The Neumann gap of a polyomino of 17 squares

· A B · · · ·
· · C D E · ·
· F G H I J K
L M N · · · ·
· O P · · · ·
· · Q · · · ·

With ∂ψ/∂n = 0 on the boundary of these 17 unit squares, the continuum −∇² has λ₁ = 0. Bound λ₂. Does the Payne–Weinberger bound for convex regions survive?

Bounds are rounded outwards (lower ones down, upper ones up). Widths and ratios come from the printed bounds.

Let m be the mean of ψ on a square. Over adjacent pairs, Σ(m − m′)² ≤ ∫|∇ψ|², and the variance within the squares is at most ∫|∇ψ|²/π². Adding the variances between and within them gives 1/λ₂ ≤ 1/a + 1/π², where a is the gap of the squares' graph Laplacian.

Dropping DH, EI, MN and OP leaves a tree. Join every pair of squares by its path. By Cauchy–Schwarz, 17/a is at most the largest total length of the paths through one link.

link | smaller side | sizes | each side's summed distances to it | total length
CG | ABCDE | 5, 12 | 6, 25 | 5×12 + 12×6 + 5×25 = 257
GH | HIJK | 4, 13 | 6, 26 | 4×13 + 13×6 + 4×26 = 234
FG | FLMO | 4, 13 | 5, 27 | 4×13 + 13×5 + 4×27 = 225
HI | IJK | 3, 14 | 3, 39 | 3×14 + 14×3 + 3×39 = 201
FM | LMO | 3, 14 | 2, 40 | 3×14 + 14×2 + 3×40 = 190
GN | NPQ | 3, 14 | 3, 30 | 3×14 + 14×3 + 3×30 = 174
IJ | JK | 2, 15 | 1, 53 | 2×15 + 15×1 + 2×53 = 151
NP | PQ | 2, 15 | 1, 44 | 2×15 + 15×1 + 2×44 = 133
BC | AB | 2, 15 | 1, 40 | 2×15 + 15×1 + 2×40 = 125
CD | DE | 2, 15 | 1, 40 | 2×15 + 15×1 + 2×40 = 125
JK | K | 1, 16 | 0, 68 | 16 + 68 = 84
PQ | Q | 1, 16 | 0, 59 | 16 + 59 = 75
AB | A | 1, 16 | 0, 55 | 16 + 55 = 71
DE | E | 1, 16 | 0, 55 | 16 + 55 = 71
LM | L | 1, 16 | 0, 55 | 16 + 55 = 71
MO | O | 1, 16 | 0, 55 | 16 + 55 = 71

So a ≥ 17/257 and λ₂ ≥ 0.0657. The full Laplacian has the diagonal (1, 2, 3, 3, 2, 2, 4, 3, 3, 2, 1, 1, 4, 3, 2, 3, 1). With 0.151 taken off it, the pivots are 0.849, 0.671, 1.36, 2.11, 1.38, 1.85, 2.23, 1.25, 0.261, −1.98, 1.35, 0.849, 2.10, 2.19, 1.25, 1.18, 0.0025. Only J's is negative, so a > 0.151 and λ₂ ≥ 0.148. From above, try a bilinear ψ with these corner values:

  ·   5   5   5   ·   ·   ·   ·
  ·   5   4   4   8  10   ·   ·
  ·  −7  −2   3   8  13  19  21
−12 −10  −7  −2   8  14  19  21
−12 −12 −11 −11   ·   ·   ·   ·
  · −13 −14 −15   ·   ·   ·   ·
  ·   · −16 −16   ·   ·   ·   ·

Summed from A to Q, ∫|∇ψ|² = (4 + 6 + 136 + 124 + 96 + 196 + 300 + 400 + 184 + 184 + 24 + 16 + 82 + 316 + 28 + 76 + 16)/6 = 1094/3, ∫ψ² = (814 + 732 + 244 + 1252 + 3468 + 1618 + 294 + 844 + 4252 + 9598 + 14412 + 4768 + 3640 + 2314 + 5638 + 5890 + 8380)/36 = 34079/18 and ∫ψ = 0. Without its mean, ψ gives λ₂ ≤ 0.193. On triangles of diameter h, Crouzeix–Raviart elements with Liu's correction, and conforming linear ones, give these lower and upper bounds:

h | edges | lower | upper | width/upper | time
1 | 116 | 0.159 | 0.195 | 18% | 9 ms
1/2 | 436 | 0.169 | 0.184 | 8.2% | 20 ms
1/4 | 1688 | 0.1737 | 0.1791 | 3.0% | 50 ms
1/8 | 6640 | 0.1753 | 0.1775 | 1.2% | 0.3 s (also bounding λ₃ to λ₆)

The farthest corners are 7 apart across and 2 in height. For a convex region, Payne and Weinberger would give λ₂ ≥ π²/53 = 0.186. Here that is false: it is 1.05 times the upper bound 0.1775.